Cutting planes from counting electrons and coupling spins: 10 electrons in 8 orbitals of glyoxylic acid with its C2–C3 bond stretched to 3.20 Å

Glyoxylic acid (C₂H₂O₃, SMILES O=CC(=O)O, with its heavy atoms numbered from the left), with its C2–C3 bond stretched from 1.53 to 3.20 Å. It lies in the xy plane. Bond lengths in Å: O1–C2 1.19; C3–O4 1.20. We keep 10 electrons in 8 localized RHF/6-31G orbitals, and freeze the other 28. Filled in the mean field: 1 = sp(O4), 2 = πz(O1–C2), 3 = πz(C3–O4), 4 = p(O4), 5 = σ(C2–C3). Empty: 6 = σ*(O1–C2–C3), 7 = πz*(O1–C2), 8 = πz*(C3–O4).

H = Σ h_pq E_pq + ½ Σ (pq|rs)(E_pq E_rs − δ_qr E_ps), where E_pq = a_p†a_q + b_p†b_q, and a and b annihilate up and down electrons. Our bounds are for this finite model, defined by these rounded integrals, with h_pq = h_qp, (pq|rs) = (qp|rs) = (rs|pq) and all others zero. Repulsion integrals under 8 were replaced by their mean field. All energies are in millihartree.
h11 = −4810, h22 = −2396, h33 = −4278, h44 = −4338, h55 = −2903, h66 = −2686, h77 = −2096, h88 = −3318, h14 = −21, h15 = 64, h16 = −88, h23 = −1, h27 = 50, h38 = 561, h45 = −271, h46 = 403, h56 = −293, h78 = 7
(11|11) = 875, (11|22) = 108, (11|33) = 625, (11|44) = 670, (11|55) = 228, (11|66) = 230, (11|77) = 119, (11|88) = 439, (22|22) = 600, (22|33) = 119, (22|44) = 129, (22|55) = 233, (22|66) = 357, (22|77) = 525, (22|88) = 132, (33|33) = 621, (33|44) = 581, (33|55) = 288, (33|66) = 254, (33|77) = 131, (33|88) = 496, (44|44) = 670, (44|55) = 266, (44|66) = 258, (44|77) = 144, (44|88) = 440, (55|55) = 440, (55|66) = 369, (55|77) = 274, (55|88) = 374, (66|66) = 408, (66|77) = 388, (66|88) = 294, (77|77) = 561, (77|88) = 145, (88|88) = 548
(13|13) = 80, (14|14) = 97, (16|16) = 15, (18|18) = 40, (26|26) = 10, (27|27) = 160, (34|34) = 28, (35|35) = 11, (38|38) = 137, (45|45) = 16, (46|46) = 47, (48|48) = 10, (56|56) = 136, (57|57) = 9, (58|58) = 36, (67|67) = 18, (68|68) = 17
(11|14) = 10, (11|16) = 48, (11|27) = −11, (11|38) = −193, (11|45) = 43, (11|46) = −131, (11|56) = 55, (22|16) = −14, (22|27) = 109, (22|38) = 11, (22|45) = −31, (22|46) = 54, (22|56) = −98, (33|15) = −12, (33|16) = 20, (33|27) = −12, (33|38) = −115, (33|45) = 49, (33|46) = −91, (33|56) = 86, (44|14) = 11, (44|15) = −9, (44|16) = 23, (44|27) = −15, (44|38) = −134, (44|45) = 48, (44|46) = −117, (44|56) = 60, (55|15) = −9, (55|16) = −14, (55|27) = −41, (55|38) = 68, (55|45) = 17, (55|46) = 31, (55|56) = 74, (66|16) = −13, (66|27) = −19, (66|38) = 26, (66|45) = −8, (66|46) = 38, (66|56) = −26, (77|15) = 8, (77|16) = −16, (77|27) = −11, (77|38) = 12, (77|45) = −39, (77|46) = 63, (77|56) = −121, (88|15) = −16, (88|27) = −13, (88|38) = 29, (88|45) = 48, (88|46) = −39, (88|56) = 133
(13|18) = −54, (14|16) = −29, (15|56) = −12, (16|38) = −15, (16|46) = −11, (18|58) = −10, (27|45) = 8, (27|56) = 22, (34|48) = −14, (35|58) = 19, (35|68) = 13, (36|58) = 11, (38|46) = 50, (38|56) = 37, (45|46) = −14, (45|56) = 40, (46|56) = −22, (57|67) = −12, (58|68) = 24

How far can a lower bound on the energy E of the lowest singlet be raised by linear inequalities that can be derived by hand, with no new matrix conditions? The variational 2-RDM (two-electron reduced density matrix) lower bound, or bootstrap, is a semidefinite program. Its unknowns are the one- and two-body moments (expectation values), and it minimizes ⟨H⟩ under conditions that the true state meets. The moments that it finds, the minimizer, need not be those of any state. They can be taken real, and averaged over spin rotations and the changes of orbitals' signs that leave H unchanged. We start with the sum rules ⟨N⟩ = 10, ⟨E_pq N⟩ = 10⟨E_pq⟩ and ⟨S²⟩ = 0, and with ⟨O†O⟩ ≥ 0 for every O that removes two electrons (the P condition), adds two (Q) or moves one (G). At each step we try several further conditions, and keep the cheapest that gains at least three quarters as much as the best.

For orbital 1, say, n1 = E11, m1 = 2 − n1, S1 is its spin, and z1, s1 and d1 project on zero, single and double occupation. A configuration lists the number of electrons in each orbital. The upper bound comes from a trial state, here the lowest singlet eigenvector, at −21826.033. Its main configurations, with their weights rounded down, are 22222000 85.3%, 22220200 4.5%, 20222020 3.0%, 22022002 1.6%, 22211200 1.0%, 22112101 0.84%. Numbers are computed in floating point unless they are called proved. Proved bounds are rounded outwards. Unproved energies and gains can be off by 1 in their last digit, as we round them so that they add up. Working uses the printed numbers, an expectation value given without working uses the unrounded moments, and a 0 may be a small number rounded.

Step 1. P, Q and G give −21834.646, which leaves a gap of 8.613. We show a few of the moments, rounded, in units of 10⁻⁴. We mostly pick ones that differ a lot from the trial state's, or that a test below depends on.
moment | meaning | trial state | minimizer
m2m5 | holes in πz(O1–C2) times holes in σ(C2–C3) | 112 | 1087
m2n6 | holes in πz(O1–C2) times electrons in σ*(O1–C2–C3) | 135 | 1354
m3n8 | holes in πz(C3–O4) times electrons in πz*(C3–O4) | 1027 | 1278
n6n8 | electrons in σ*(O1–C2–C3) times electrons in πz*(C3–O4) | 305 | 755
S5·S8 | spin correlation of σ(C2–C3) and πz*(C3–O4) | 10 | 75
S6·S7 | spin correlation of σ*(O1–C2–C3) and πz*(O1–C2) | 0 | 50
E83² | a pair from πz(C3–O4) to πz*(C3–O4) | −2655 | −2876
Against the trial state, the minimizer changes the terms of H that move no electrons by +7.54. Among the others, it saves most on moving a pair from πz(C3–O4) to πz*(C3–O4) (−3.03), then a pair from σ(C2–C3) to πz*(C3–O4) (−2.40), then a pair from σ(C2–C3) to σ*(O1–C2–C3) (−2.27).
With K = n6 + n7 + n8 electrons excited, ⟨K(K − 1)⟩/⟨K⟩ would be 1 for double excitations alone. It is 1.15 in the trial state and 2.17 in the minimizer, whose excitations come in larger bunches.

To find the numbered tests, we scan thousands of simple inequalities at the minimizer, and pick a few that it breaks, favouring short ones with a large estimated gain. For contrast, we sometimes add one that it meets.

(1) An odd number of electrons in πz(C3–O4), σ*(O1–C2–C3) and πz*(C3–O4) leaves a net spin. With Y = m3 + n6 − n8 − 1 and T = S3 + S6 + S8, Y + 2Tz is odd, so its square is at least 1, and averaging over rotations gives 3Y² + 4T² ≥ 3.
⟨Y²⟩ = ⟨1 − m3 − n6 + 3 n8 + 2 z3 + 2 d6 + 2 d8 + 2 m3n6 − 2 m3n8 − 2 n6n8⟩ = 10000 − 726 − 1619 + 3(830) + 2(238) + 2(710) + 2(319) + 2(324) − 2(1278) − 2(755) = 9261
⟨T²⟩ = ⟨¾ s3 + ¾ s6 + ¾ s8 + 2 S3·S6 + 2 S3·S8 + 2 S6·S8⟩ = ¾(250) + ¾(200) + ¾(193) + 2(−3) + 2(−122) + 2(−44) ≈ 144
⟨3Y² + 4T² − 3⟩ = 3(9261) + 4(144) − 30000 = −1641, which is impossible. The trial state gives 363. Mixing in 1641/2004 ≈ 82% of the trial state would repair it, so alone it can close at most that much of the gap.

(2) W = S2·S7 − 3 S6·S7 vanishes unless πz*(O1–C2) has an unpaired electron. If only orbital 2 has one too, W ≥ −¾, and if only 6 has, W ≥ −¾. If both have, W is −½ in the quartet and ½ ± ½√13 in the doublets. So, rounding down, W ≥ −(11/8) s7.
⟨(11/8) s7 + S2·S7 − 3 S6·S7⟩ = (11/8)(67) + (−34) − 3(50) ≈ −92, which is impossible. The trial state gives 27.3. So alone it can close at most 92/119.3 ≈ 77% of the gap.

(3) The spin of πz*(C3–O4) can couple to σ(C2–C3) only while that holds one electron, and S5·S8 is −¾ in a singlet and ¼ in a triplet. So S5·S8 ≤ ¼ s5.
⟨¼ s5 − S5·S8⟩ = ¼(195) − 75 = −26.25, which is impossible. The trial state gives 55. So alone it can close at most 26.25/81.25 ≈ 32% of the gap.

A triangle inequality says that the probabilities of an occupation pattern on three spin orbitals and of its opposite have a nonnegative sum.
A condition's cost is its number of Lagrange multipliers: one for an equation or inequality, and r(r + 1)/2 for each spin block with r rows, which makes 6304 for P, Q and G. Its gain is the rise in the bound when we add it and solve again.
condition | cost | gain
(1) alone | 1 | 0.786
(2) alone | 1 | 0.073
(3) alone | 1 | 0.110
(3) for every choice of orbitals | 56 | 0.178
(1) for every choice of orbitals | 168 | 1.100
(2) for every choice of orbitals | 336 | 0.147
all triangle inequalities | 1120 | 1.441
We keep (1) for every choice of orbitals, and the gap falls to 7.513.

Step 2.
moment | meaning | trial state | minimizer
z2 | πz(O1–C2) empty | 345 | 376
m2n6 | holes in πz(O1–C2) times electrons in σ*(O1–C2–C3) | 135 | 1373
n6n7 | electrons in σ*(O1–C2–C3) times electrons in πz*(O1–C2) | 134 | 1299
S6·S7 | spin correlation of σ*(O1–C2–C3) and πz*(O1–C2) | 0 | 40
E85² | a pair from σ(C2–C3) to πz*(C3–O4) | −551 | −1281
⟨K(K − 1)⟩/⟨K⟩ is 2.13, against 1.15 in the trial state.

(4) An odd number of electrons in πz(O1–C2), σ*(O1–C2–C3) and πz*(O1–C2) leaves a net spin. With Y = m2 − n6 − n7 + 1 and T = S2 − S6 + S7, Y + 2Tz is odd, so 3Y² + 4T² ≥ 3.
⟨Y²⟩ = ⟨1 + 3 m2 − n6 − n7 + 2 z2 + 2 d6 + 2 d7 − 2 m2n6 − 2 m2n7 + 2 n6n7⟩ = 10000 + 3(798) − 1638 − 824 + 2(376) + 2(706) + 2(381) − 2(1373) − 2(1545) + 2(1299) = 9620
⟨T²⟩ = ⟨¾ s2 + ¾ s6 + ¾ s7 − 2 S2·S6 + 2 S2·S7 − 2 S6·S7⟩ = ¾(45) + ¾(226) + ¾(62) − 2(−31) + 2(−35) − 2(40) ≈ 162
⟨3Y² + 4T² − 3⟩ = 3(9620) + 4(162) − 30000 = −492, which is impossible. The trial state gives 2.

(5) Let T = S1 + S2 + S6, the spin of sp(O4), πz(O1–C2) and σ*(O1–C2–C3), and X = s6 − s1 − s2. If just 6 is singly occupied, X = 1 and a spin is left over, so T² ≥ ¾. Otherwise X ≤ 0. So T² ≥ ¾X.
⟨T² − ¾X⟩ = ⟨(3/2) s1 + (3/2) s2 + 2 S1·S2 + 2 S1·S6 + 2 S2·S6⟩ = (3/2)(11) + (3/2)(45) + 2(1) + 2(−4) + 2(−31) = 16, so it holds. The trial state gives 69.

(6) W = S3·S7 − 3 S6·S7 vanishes unless πz*(O1–C2) has an unpaired electron. If only orbital 3 has one too, W ≥ −¾, and if only 6 has, W ≥ −¾. If both have, W is −½ in the quartet and ½ ± ½√13 in the doublets. So, rounding down, W ≥ −(11/8) s7.
⟨(11/8) s7 + S3·S7 − 3 S6·S7⟩ = (11/8)(62) + (−24) − 3(40) ≈ −59, which is impossible. The trial state gives 58. So alone it can close at most 59/117 ≈ 50% of the gap.

(7) The spin of πz(O1–C2) can't pair fully with σ*(O1–C2–C3) and πz*(O1–C2) at once. They have spin j ≤ 1, and its product with a spin ½ is at least −(j + 1)/2. So S2·(S6 + S7) ≥ −s2.
⟨s2 + S2·S6 + S2·S7⟩ = 45 + (−31) + (−35) = −21, which is impossible. The trial state gives 10.8. So alone it can close at most 21/31.8 ≈ 66% of the gap.

condition | cost | gain
(4) alone | 1 | 0.257
(6) alone | 1 | 0.026
(7) alone | 1 | 0.025
(4), (6) and (7) | 3 | 0.285
(3) for every choice of orbitals | 56 | 0.045
(4) for every choice of orbitals | 168 | 0.257
(5) for every choice of orbitals | 168 | 0.000
(7) for every choice of orbitals | 168 | 0.025
(6) for every choice of orbitals | 336 | 0.045
all triangle inequalities | 1120 | 0.341
We keep (4) alone, and the gap falls to 7.256.

Step 3.
moment | meaning | trial state | minimizer
z2 | πz(O1–C2) empty | 345 | 373
m2m5 | holes in πz(O1–C2) times holes in σ(C2–C3) | 112 | 1133
m2n6 | holes in πz(O1–C2) times electrons in σ*(O1–C2–C3) | 135 | 1348
n6n7 | electrons in σ*(O1–C2–C3) times electrons in πz*(O1–C2) | 134 | 1329
E65 | an electron from σ(C2–C3) to σ*(O1–C2–C3) | −716 | −738
⟨K(K − 1)⟩/⟨K⟩ is 2.14, against 1.15 in the trial state.

(8) W = 2 S2·S7 + S2·S6 vanishes unless πz(O1–C2) has an unpaired electron. If only orbital 7 has one too, W ≥ −3/2, and if only 6 has, W ≥ −¾. If both have, W is ¾ in the quartet and −¾ ± ½√3 in the doublets. So, rounding down, W ≥ −(13/8) s2.
⟨(13/8) s2 + 2 S2·S7 + S2·S6⟩ = (13/8)(50) + 2(−34) + (−33) = −19.75, which is impossible. The trial state gives 5.7. So alone it can close at most 19.75/25.45 ≈ 78% of the gap.

(9) An odd number of electrons in πz(O1–C2), σ(C2–C3) and πz*(O1–C2) leaves a net spin. With Y = m2 − m5 − n7 + 1 and T = S2 − S5 + S7, Y + 2Tz is odd, so 3Y² + 4T² ≥ 3.
⟨Y²⟩ = ⟨1 + 3 m2 − m5 − n7 + 2 z2 + 2 z5 + 2 d7 − 2 m2m5 − 2 m2n7 + 2 m5n7⟩ = 10000 + 3(797) − 1378 − 809 + 2(373) + 2(582) + 2(380) − 2(1133) − 2(1547) + 2(1114) = 9742
⟨T²⟩ = ⟨¾ s2 + ¾ s5 + ¾ s7 − 2 S2·S5 + 2 S2·S7 − 2 S5·S7⟩ = ¾(50) + ¾(214) + ¾(49) − 2(8) + 2(−34) − 2(6) ≈ 139
⟨3Y² + 4T² − 3⟩ = 3(9742) + 4(139) − 30000 = −218, which is impossible. The trial state gives 20.6.

condition | cost | gain
(8) alone | 1 | 0.035
(9) alone | 1 | 0.043
(9) for every choice of orbitals | 168 | 0.082
(8) for every choice of orbitals | 336 | 0.037
(6) for every choice of orbitals | 336 | 0.015
all triangle inequalities | 1120 | 0.084
We keep (9) for every choice of orbitals, and the gap falls to 7.174.

One more scan finds no promising inequality that differs much from the earlier tests, so we stop.

Erdahl's T1 condition is ⟨O†O + OO†⟩ ≥ 0 for any sum O of products of three annihilators. The three-body terms cancel. T2 is like T1, but for products of a creator followed by two annihilators. T2′ extends T2 by letting each of its two squares add its own single annihilators, on any of the same orbitals, to O.
These three additions cost 337, and close 17% of the gap. Leaving out each addition in turn would lose 0.224, 0.267 and 0.082. For comparison, P, Q and G would leave 2.379 with all of T1 at a cost of 15792, or 0.225 with all of T2′ at a cost of 164856. On top of all of T2′, our inequalities would add next to nothing.

For the conditions that we kept, the Lagrange multipliers write H as a constant plus terms with nonnegative expectation values (a sum-of-squares certificate, too long to print). Rounding them and the trial state, checking in exact arithmetic and rounding the result outwards proves −21833.207 ≤ E ≤ −21826.032.
Evaluating the certificate in the trial state shows where the remaining gap is, rounded so as to add up: 0.643 in P, 1.510 in Q, 4.753 in G, 0.255 in (1) for every choice of orbitals, 0.002 in (4) and 0.011 in (9) for every choice of orbitals.